Two spinless fermions on a ring with a barrier

Two spinless fermions (ħ = m = 1) move in the continuum on a ring of circumference 10, with −5 ≤ x ≤ 5, in the potential v(x) = χ[−0.5, 0.5], where χ is 1 on its interval and 0 elsewhere. They have the softened dipolar repulsion w(r) = 2/(r² + 1)^(3/2) along the chord r = (10/π)|sin(πΔx/10)|. E is the lowest level without flux. What does a flux Φ of half a quantum do?

Bounds, including those on w and one-particle levels, are rounded outwards (lower ones down, upper ones up). Gaps come from the printed numbers.

The lowest one-particle levels are:
Φ | orbital | free wavenumber | energy to first order in v | certified at least
0 | 1 | 0 | 0 + 0.1000 | 0.0385
0 | 2, 3 | ±(1/5)π | 0.1974 + 0.1000 ± 0.0935 | 0.2029, 0.3483
0 | 4, 5 | ±(2/5)π | 0.7896 + 0.1000 ± 0.0757 | 0.8107, 0.9793
½ | 1, 2 | ±(1/10)π | 0.0493 + 0.1000 ± 0.0984 | 0.0507, 0.1543
½ | 3, 4 | ±(3/10)π | 0.4441 + 0.1000 ± 0.0858 | 0.4563, 0.6224
Dropping w gives E ≥ 0.0385 + 0.2029 = 0.2414, and w ≥ w(10/π) ≥ 0.053 raises that to 0.2944.

A preliminary trial state gives E ≤ 0.35. Bazley's inequality w ≥ P[P(w + c)⁻¹P]⁻¹P − c holds for any projection P and shift c > 0. If P keeps the orbital products with energy under the cutoff 0.35 + c, all others stay at or above 0.35, and a finite matrix gives the bound. For the orbitals (1,2) alone, ⟨w⟩ ≈ 0.428 − 0.310 ≈ 0.118 would become 1/9.981 − 0.02 ≈ 0.080 at c = 0.02. The cutoff 0.37 keeps one state and gives 0.321. The final trial state's main configurations in the first eight orbitals have these uncertified weights.
orbitals | energy | in that matrix's lowest state | in the final trial state
(1,2) | 0.0385 + 0.2029 = 0.2414 | 1.0000 | 0.9801
(2,3) | 0.2029 + 0.3483 = 0.5512 | left out | 0.0132
(3,4) | 0.3483 + 0.8107 = 1.1590 | left out | 0.0032
(2,5) | 0.2029 + 0.9793 = 1.1822 | left out | 0.0022
(1,4) | 0.0385 + 0.8107 = 0.8492 | left out | 0.0008
(4,5) | 0.8107 + 0.9793 = 1.7900 | left out | 0.0002
all others | – | under 0.0005 | 0.0003

Rayleigh–Ritz gives upper bounds, and gaps are relative to w's effect, 0.103.
c | cutoff | states | lower | upper | gap | time
0.02 | 0.37 | 1 | 0.321 | 0.360 | 38% | 40 ms
0.3 | 0.65 | 3 | 0.336 | 0.353 | 17% | 40 ms
1 | 1.35 | 9 | 0.3430 | 0.3455 | 2.4% | 40 ms
3 | 3.35 | 22 | 0.34412 | 0.34444 | 0.31% | 40 ms
10 | 10.35 | 75 | 0.344226 | 0.344238 | 0.012% | 50 ms
So 0.344226 ≤ E ≤ 0.344238. The trial state has ⟨w⟩ ≈ 0.0921 and largest natural occupations 0.996, 0.996, 0.004, 0.004.

The same method encloses the other state.
state | bound without w | main orbitals and weight | lower | upper | minus E
lowest level at Φ = ½ | 0.2050 | (1,2), 98% | 0.309696 | 0.309711 | [−0.034542, −0.034515]
The flux lowers the ground state by between 0.034515 and 0.034542.

Other repulsions give:
w | ground state at Φ = 0 | at Φ = ½ | shift
0.2/(r² + 1)^(3/2) | [0.25304, 0.25305] | [0.21683, 0.21685] | [−0.03622, −0.03619]
0.5/(r² + 1)^(3/2) | [0.26974, 0.26975] | [0.23379, 0.23381] | [−0.03596, −0.03593]
1/(r² + 1)^(3/2) | [0.29599, 0.29600] | [0.26052, 0.26053] | [−0.03548, −0.03546]
3/(r² + 1)^(3/2) | [0.38870, 0.38871] | [0.35500, 0.35501] | [−0.03371, −0.03369]